Weighted cluster bounds for the attractive Hubbard model on the star lattice at n = 1

Spin-½ electrons move on an infinite two-dimensional lattice with sites A, B, C, D, E and F in each cell. Each cell's bonds, with the far end's cell offset in brackets, are of two types:
  α (in triangles): A–B, A–C, B–C, D–E, D–F, E–F, with t = 1
  β (between triangles): A–D, E–B(1,0), F–C(0,1), with t = 1.5
Each site has three bonds.

  H = −Σ_bonds t T_ij + Σ_sites U d_i,

with T_ij = Σ_σ (c†_iσ c_jσ + h.c.), n_i = n_i↑ + n_i↓ and d_i = n_i↑ n_i↓. Here U = −4. There is n = 1 electron per site, and e is the ground-state energy per site. How well do clusters of 2 to 8 sites, and stars, bound e from below?

Bounds are rounded outwards (lower ones down, upper ones up), and levels are rounded down unless marked “about”. Unless stated otherwise, gaps and percentages come from the printed numbers.

Single bonds. Sharing each site's terms equally among its bonds writes H as a sum of two-site operators h.
  α, 6 per cell: h = −T_12 − (4/3)(d_1 + d_2). Its covalent and even ionic singlets form [[0, −2], [−2, −4/3]]. With N = 0 to 4 electrons the lowest levels are 0, −1, −2/3 − (2/3)√10 ≥ −2.7749, −7/3 and −8/3.
  β, 3 per cell: h = −1.5 T_12 − (4/3)(d_1 + d_2). Its covalent and even ionic singlets form [[0, −3], [−3, −4/3]]. The levels are 0, −1.5, −2/3 − (1/3)√85 ≥ −3.7399, −17/6 and −8/3.
The minima add, so e ≥ [6 × (−2.7749) + 3 × (−3.7399)]/6 ≥ −4.6449.

Stars. Give each site its own terms, with μ = −2, and half of each of its bonds. Its neighbours then enter through a single orbital 2, with hopping ½√(Σt²).
  Σt² = 2 × 1² + 1.5², so h = −√1.0625 T_12 − 4 d_1 + 2 n_1, with lowest levels 0, 1 − 0.25√33 ≥ −0.4362, 1 − 0.5√21 ≥ −1.2913, 1 − 0.25√33 ≥ −0.4362 and 0 for N = 0 to 4.
So e ≥ [6 × (−1.2913) − 2 × 6]/6 = −3.2913.

Upper bounds come from trial states. Uncorrelated sites, filled at random so as to minimize just the on-site terms, have energy −2. A BCS state (on-site pair amplitudes up to 0.29) gives e ≤ −2.9120. Separate strips holding 8/9 of the bonds, in matrix-product states of bond dimension 120, give e ≤ −3.0018. A gap is the distance from a lower bound to −3.0018, relative to the energy −2 + 3.0018 = 1.0018 gained over the uncorrelated sites.

Anderson's clusters. Averaging a ground state over the lattice's symmetries keeps its energy and gives equivalent terms equal means. All sites are equivalent. So if a cluster operator h has the same total coefficient, for each type of term, as one cell of H − μ Σ n_i, then 6e − 6μ = ⟨h⟩, which is at least the lowest level λ of h over all sectors of particle number and Sᶻ. Each bound has its own best μ, and a cluster's means refer to a mixture of the lowest states of h with the right density. The table gives the lower bound on e when each total is shared equally, and when the shares are optimized. Sites are named by position, so B10 is site B of cell (1,0).
row | sites | shape | bonds | largest sector | equal weights | optimized | gap | seconds
(a) | A00 B00 D00 | path | 1α 1β | 9 | −3.8011 | −3.6824 | 68% | 0.1
(b) | A00 B00 C00 D00 | triangle, one dangling site | 3α 1β | 36 | −3.5856 | −3.2558 | 25% | 0.1
(c) | A00 D00 E00 F00 C01 | triangle, two dangling sites | 3α 2β | 100 | −3.3365 | −3.2224 | 22% | 0.2
(d) | A00 B00 C00 D00 E00 F00 | two triangles | 6α 1β | 400 | −3.5768 | −3.1751 | 17% | 0.5
(e) | A00 D00 E00 F00 C01 B10 | triangle, three dangling sites | 3α 3β | 400 | −3.2917 | −3.2041 | 20% | 0.3
(f) | A00 B00 C00 D00 E00 F00 C01 | two triangles, one dangling site | 6α 2β | 1225 | −3.3880 | −3.1550 | 15% | 2
(g) | A00 B00 C00 D00 E00 F00 C01 B10 | two triangles, two dangling sites | 6α 3β | 4900 | −3.3432 | −3.1298 | 13% | 6
With equal weights (d), (f) and (g) each lose to some smaller cluster. Optimized, (b) with 4 sites beats every equal-weight row.

Number the sites as listed, from 1. Row (a) has bonds α 12, β 13. Its optimized weights, at μ = −2, round to
  h = −6 T_12 − 4.5 T_13 − 20.78 d_1 − 4.22 d_2 + d_3 + 10.39 n_1 + 2.11 n_2 − 0.5 n_3.
With 0, 1, 2, … electrons the lowest levels are about 0.00, −3.34, −10.094, −10.094, −10.094, −3.34, 0.00. The proved minimum gives e ≥ [−10.0943 − 2 × 6]/6 ≥ −3.6824.

Row (c) has bonds α 23 24 34, β 12 45. Its optimized weights, at μ = −2.1, round to
  h = −3.05(T_23 + T_34)/2 − 2.95 T_24 − 4.5(T_12 + T_45)/2 − 3.4(d_1 + d_5)/2 − 20.9(d_2 + d_4)/2 + 0.3 d_3 + 2.73(n_1 + n_5)/2 + 10.37(n_2 + n_4)/2 − 0.5 n_3.
The levels are about 0.00, −2.11, −5.96, −5.83, −6.727, −6.733, −6.742, −4.67, −3.48, 0.07, 1.20. The proved minimum gives e ≥ [−6.7419 − 2.1 × 6]/6 ≥ −3.2237. A separate certificate, not shown, has less rounded coefficients, and its own minimum over all particle numbers gives −3.2224.

Row (d) has bonds α 12 13 23 45 46 56, β 14. Its optimized weights, at μ = −1.75, round to
  h = −5.4(T_12 + T_13 + T_45 + T_46)/4 − 0.6(T_23 + T_56)/2 − 4.5 T_14 − 24(d_1 + d_4)/2 + 11.7(n_1 + n_4)/2 − 1.2(n_2 + n_3 + n_5 + n_6)/4.
The levels are about 0.00, −1.77, −6.34, −7.41, −8.550, −8.550, −8.551, −8.551, −8.551, −8.551, −8.551, −3.86, −3.00. The proved minimum gives e ≥ [−8.5506 − 1.75 × 6]/6 = −3.1751.

Row (g) has bonds α 12 13 23 45 46 56, β 14 58 67. In its certificate, at μ = −2.04, h is the sum over rows of the coefficient times the average of the operators.
operators | equal share | mean at equal shares (uncertified) | optimized coefficient, rounded
T_ij on α bonds, total −6:
  T_12, T_13 | 1/3 | 0.80 | −1.77
  T_23 | 1/6 | 1.43 | −0.1
  T_45, T_46 | 1/3 | 0.60 | −3.16
  T_56 | 1/6 | 0.50 | −0.97
T_ij on β bonds, total −4.5:
  T_14 | 1/3 | 1.35 | −3.06
  T_58, T_67 | 2/3 | 1.64 | −1.44
d_i, total −24:
  d_1 | 1/8 | 0.24 | −7.01
  d_2, d_3 | 1/4 | 0.29 | 0
  d_4 | 1/8 | 0.50 | −8.67
  d_5, d_6 | 1/4 | 0.28 | −7.63
  d_7, d_8 | 1/4 | 0.45 | −0.69
n_i, total 12.24:
  n_1 | 1/8 | 0.82 | 3.69
  n_2, n_3 | 1/4 | 0.85 | −0.19
  n_4 | 1/8 | 1.32 | 4.37
  n_5, n_6 | 1/4 | 0.89 | 3.65
  n_7, n_8 | 1/4 | 1.19 | 0.72
The levels are about 0.00, −1.23, −4.67, −5.28, −6.30, −6.30, −6.543, −6.538, −6.541, −6.536, −6.531, −5.91, −5.55, −4.50, −4.09, −0.35, 0.48. The proved minimum gives e ≥ [−6.5434 − 2.04 × 6]/6 ≥ −3.1306. A separate certificate with less rounded coefficients gives −3.1298. Equal weights let ⟨T_23⟩ exceed ⟨T_56⟩ by 0.93, and the optimum brings both to about 0.69.

Reweighting (g) gains 0.2134, or 63% of its gap at equal weights. By the unrounded bounds of separate runs, reweighting only T_ij gives 34% of that gain, only n_i gives 15% and only d_i gives 9%. Reweighting all but T_ij gives 24%, all but n_i gives 44% and all but d_i gives 41%.

The gap 0.1280 of (g) splits among the terms of H by the difference of their uncertified means:
term | coefficient per site | mean in the bound | in the best trial state | part of the gap
T_ij on α bonds | −1 | 0.6865 | 0.4235 | 0.263
T_ij on β bonds | −0.75 | 1.3926 | 1.5001 | −0.081
d_i | −4 | 0.3497 | 0.3633 | −0.054

Result: −3.1298 ≤ e ≤ −3.0018, a gap of 13%. The lower bound comes from the separate certificate for row (g). The best mean-field energy found, −2.9120, is too high by 0.0898 to 0.2178.